Checking a proposed bound for an Ising model with Dzyaloshinskii–Moriya terms on an open chain of five sites

Each site has a spin ½ with Pauli matrices X, Y, Z, and a string is a product of these. A bound on the lowest eigenvalue E₀ is claimed by adding the numbered lines. Is the proof sound, and is the claim true?
  (a) H = −2Z₁Z₂ − 2Z₂Z₃ − 2Z₃Z₄ − 2Z₄Z₅ + X₁Z₂ − Z₁X₂ + X₂Z₃ − Z₂X₃ + X₃Z₄ − Z₃X₄ + X₄Z₅ − Z₄X₅
    (1) −Z₁X₂ − Z₂X₃ − 2Z₂Z₃ ≥ −2, as when one string is ±1 the rest have mean 0
    (2) X₁Z₂ − 2Z₁Z₂ + X₂Z₃ ≥ −√6, as these anticommute
    (3) −Z₃X₄ − Z₄X₅ − 2Z₄Z₅ ≥ −2, as when one string is ±1 the rest have mean 0
    (4) X₃Z₄ − 2Z₃Z₄ + X₄Z₅ ≥ −2, as when one string is ±1 the rest have mean 0
    Claim: E₀ ≥ −6 − √6
  (b) H = 3Z₁Z₂ + Z₂Z₃ + Z₃Z₄ + 3Z₄Z₅ + X₁Z₂ − Z₁X₂ + X₂Z₃ − Z₂X₃ + X₃Z₄ − Z₃X₄ + X₄Z₅ − Z₄X₅
    (1) −Z₁X₂ − Z₂X₃ + Z₂Z₃ ≥ −√3, as these anticommute
    (2) X₁Z₂ + Z₁Z₂ + X₂Z₃ ≥ −√3, as these anticommute
    (3) −Z₃X₄ − Z₄X₅ + 3Z₄Z₅ ≥ −√11, as these anticommute
    (4) X₃Z₄ + Z₃Z₄ + X₄Z₅ ≥ −√3, as these anticommute
    Claim: E₀ ≥ −3√3 − √11

Proved bounds are rounded outwards (lower ones down, upper ones up). Percentages come from the rounded numbers as printed.

(a) Line by line:
(1) (−Z₁X₂ − Z₂X₃ − 2Z₂Z₃)² = 6, so the minimum is −√6, not −2. It is reached where no one string is ±1.
(2) (X₁Z₂ − 2Z₁Z₂ + X₂Z₃)² = 6, so the minimum is −√6.
(3) (−Z₃X₄ − Z₄X₅ − 2Z₄Z₅)² = 6, so the minimum is −√6, not −2. It is reached where no one string is ±1.
(4) (X₃Z₄ − 2Z₃Z₄ + X₄Z₅)² = 6, so the minimum is −√6, not −2. It is reached where no one string is ±1.
The left sides add up to H. With lines (1), (3) and (4) corrected, the argument proves only E₀ ≥ −√6 − √6 − √6 − √6 = −4√6 ≥ −9.7980, against the claimed −6 − √6 ≈ −8.4495.

For an upper bound, take these blocks side by side (unnormalized, with Z = 1 on ↑):
  |↑↑⟩ + 2|↑↓⟩ + 6|↓↓⟩ on sites 1 and 2, with ⟨X₂⟩ = ⟨Z₁X₂⟩ = 4/41, ⟨Z₂⟩ = −39/41, ⟨X₁Z₂⟩ = −24/41, ⟨Z₁Z₂⟩ = 33/41
  |↓⟩ on site 3, with ⟨X₃⟩ = 0, ⟨Z₃⟩ = −1
  |↑↑⟩ − 2|↓↑⟩ + 6|↓↓⟩ on sites 4 and 5, with ⟨X₄⟩ = ⟨X₄Z₅⟩ = −4/41, ⟨Z₄⟩ = −39/41, ⟨Z₄X₅⟩ = 24/41, ⟨Z₄Z₅⟩ = 33/41
A term's mean is the product of its parts' means in the blocks. This gives ⟨H⟩ = −2·(33/41) − 2·(−39/41)·(−1) − 2·(−1)·(−39/41) − 2·(33/41) − 24/41 − 4/41 + (4/41)·(−1) − (−1)·(−4/41) − 4/41 − 24/41 = −352/41 ≤ −8.5853. That is below the claimed bound, so the claim is false.

Hence −9.7980 ≤ E₀ ≤ −8.5853, a gap of 14% of the trial energy's depth below the spectrum's mean (at 0). Numerically (uncertified) E₀ ≈ −8.6615, so the lower bound has 94% of the slack.

(b) Line by line:
(1) (−Z₁X₂ − Z₂X₃ + Z₂Z₃)² = 3, so the minimum is −√3.
(2) (X₁Z₂ + Z₁Z₂ + X₂Z₃)² = 3, so the minimum is −√3.
(3) (−Z₃X₄ − Z₄X₅ + 3Z₄Z₅)² = 11, so the minimum is −√11.
(4) (X₃Z₄ + Z₃Z₄ + X₄Z₅)² = 3, so the minimum is −√3.
The left sides add up to H − (2Z₁Z₂), not to H. With the missing term bounded by its size, the argument proves only E₀ ≥ −√3 − √3 − √11 − √3 − 2 = −2 − 3√3 − √11 ≥ −10.5128, against the claimed −3√3 − √11 ≈ −8.5128.

For an upper bound, take these blocks side by side:
  |↑↑⟩ + 7|↑↓⟩ − |↓↑⟩ + |↓↓⟩ on sites 1 and 2, with ⟨X₂⟩ = 3/13, ⟨Z₂⟩ = ⟨Z₁Z₂⟩ = −12/13, ⟨X₁Z₂⟩ = −4/13, ⟨Z₁X₂⟩ = 4/13
  |↑↑↑⟩ + 6|↑↑↓⟩ − 3|↑↓↑⟩ + 2|↑↓↓⟩ − |↓↑↑⟩ − 6|↓↑↓⟩ on sites 3, 4 and 5, with ⟨X₃⟩ = ⟨X₃Z₄⟩ = −74/87, ⟨Z₃⟩ = 13/87, ⟨Z₃X₄⟩ = 6/29, ⟨Z₃Z₄⟩ = −13/87, ⟨X₄Z₅⟩ = −10/29, ⟨Z₄X₅⟩ = 12/29, ⟨Z₄Z₅⟩ = −25/29
This gives ⟨H⟩ = 3·(−12/13) + (−12/13)·(13/87) − 13/87 + 3·(−25/29) − 4/13 − 4/13 + (3/13)·(13/87) − (−12/13)·(−74/87) − 74/87 − 6/29 − 10/29 − 12/29 = −3327/377 ≤ −8.8249. That is below the claimed bound, so the claim is false.

Hence −10.5128 ≤ E₀ ≤ −8.8249, a gap of 19% of the trial energy's depth below the spectrum's mean (at 0). Numerically E₀ ≈ −9.0425, so the lower bound has 87% of the slack.